Temple and Schur bounds for Cu₄Ni as a fan of 3 triangles

Sites 1, 2, 3, 4 are Cu²⁺ (s = 1/2); site 5 is Ni²⁺ (s = 1). H = Σ J Sᵢ·Sⱼ over 7 bonds (model values, cm⁻¹):
J = 45 on 2–5
J = 40 on 4–5
J = 36 on 1–5, 3–5
J = −20 on 2–3
J = −10 on 1–2, 3–4
Bound E(S), the lowest energy of total spin S, and find the ground state's spin.

Bounds are rounded outwards (lower ones down, upper ones up), and the squared elements w and the terms of Schur's sum are rounded up. Errors and differences come from the printed numbers.

With S(…) summing spins, H is H₀ = −10 S₃·S₄ − 10 S(1,3,4)·S₂ + 36 S(1,2,3,4)·S₅ plus V = −10 S₂·S₃ + 10 S₂·S₄ + 9 S₂·S₅ + 4 S₄·S₅. If S(3,4), S(1,3,4) and S(1,2,3,4) have spins a, b and c, H₀ has Kambe's levels ε = −5 a(a+1) + 5 b(b+1) − 23 c(c+1) + 18 S(S+1) − 24.75. Piece by piece,
  5 S₂·S(4,5) ≥ −5×(1/2)×(3/2 + 1) = −6.25
  2 S(2,4,5)² ≥ 0
  −10 S₂·S₃ ≥ −10×(1/2)×(1/2) = −2.5
  S₂·S₄ ≥ −(1/2)×(1/2 + 1) = −0.75
Pairs in several pieces get their full J: 5 + 4 + 1 = 10 on 2–4; 5 + 4 = 9 on 2–5. Subtract the squares' s(s+1) terms, 4×0.75 + 2×2 = 7. So V ≥ −6.25 − 2.5 − 0.75 − 7 = −16.5.

By Weyl, a sector's nth level is at least its nth ε − 16.5; ρ is this bound for n = 2. Its first Kambe state has ⟨H⟩ = η ≥ E, where each bond of V adds J × projection factors × the dot product of the groups it joins. V's squared elements w to other states follow from 6j symbols, and only nonzero ones are listed. Temple gives E ≥ η − Σw/(ρ − η) if η < ρ. The Schur complement gives E ≥ L if L < ρ and Σ w/(ε − 16.5 − L) ≤ η − L.

S = 1, 6 multiplets: (a, b, c) = (1, 3/2, 2) at ε = −118, (1, 1/2, 1) at −41, (0, 1/2, 1) at −31, (1, 3/2, 1) at −26, …
  η = −118 − 10×(1/3)×(3/4) + 10×(1/3)×(3/4) + 9×(1/4)×(−3) + 4×(1/4)×(−3) = −127.75, and ρ = −57.5.
  To (1, 1/2, 1) at −41: w = 4²×5/72 < 1.1112
  To (0, 1/2, 1) at −31: w = 4²×5/24 < 3.3334
  To (1, 3/2, 1) at −26: w = (3×9 − 4)²×5/144 < 18.369
  Temple: E ≥ −127.75 − 22.8136/70.25 ≥ −128.075.
  Schur: L = −128.022 works, as 1.1112/70.522 + 3.3334/80.522 + 18.369/85.522 ≤ 0.01576 + 0.0414 + 0.21479 = 0.27195 ≤ 0.272.

S = 0, 3 multiplets: (a, b, c) = (1, 1/2, 1) at ε = −77, (0, 1/2, 1) at −67, (1, 3/2, 1) at −62.
  η = −77 − 10×(2/3)×(1/4) + 10×(2/3)×(1/4) + 9×(1/2)×(−2) + 4×(1/3)×(−2) = −266/3, between −88.6667 and −88.6666, and ρ = −83.5.
  To (0, 1/2, 1) at −67: w = (−10 − 10 + 4×4)²×1/48 < 0.3334
  To (1, 3/2, 1) at −62: w = (−10 + 10 − 4)²×1/18 < 0.8889
  Temple: E ≥ −88.6667 − 1.2223/5.1666 ≥ −88.904.
  Schur: L = −88.816 works, as 0.3334/5.316 + 0.8889/10.316 ≤ 0.0628 + 0.0862 = 0.149 ≤ 0.1493.

Diagonalization certifies −127.969636 ≤ E(1) ≤ −127.969635. Errors from that upper end, relative to η − E ≈ −127.75 + 127.969635 = 0.219635, with Schur and Ritz keeping the lowest Kambe states exactly:
  Weyl: ≥ −134.5 (2973%)
  Temple: ≥ −128.075 (48%)
  1 state: ≥ −128.022 (24%), ≤ −127.75 (100%)
  2 states: ≥ −128.022 (24%), ≤ −127.763 (94%)
  3 states: ≥ −128.004 (16%), ≤ −127.800 (77%)
  5 states: ≥ −127.969679 (0.020%), ≤ −127.96931 (0.15%)
Second-order perturbation theory, −127.75 − 1.1112/77 − 3.3334/87 − 18.369/92 ≈ −128.002, is too low by 15% of η − E.

For other spins Weyl gives E(2) ≥ −62.5 from (1, 3/2, 2), E(3) ≥ 45.5 from (1, 3/2, 2). So S = 1 is lowest, by between −88.816 + 127.969635 = 39.153635 and −88.6666 + 127.969636 = 39.303036 cm⁻¹.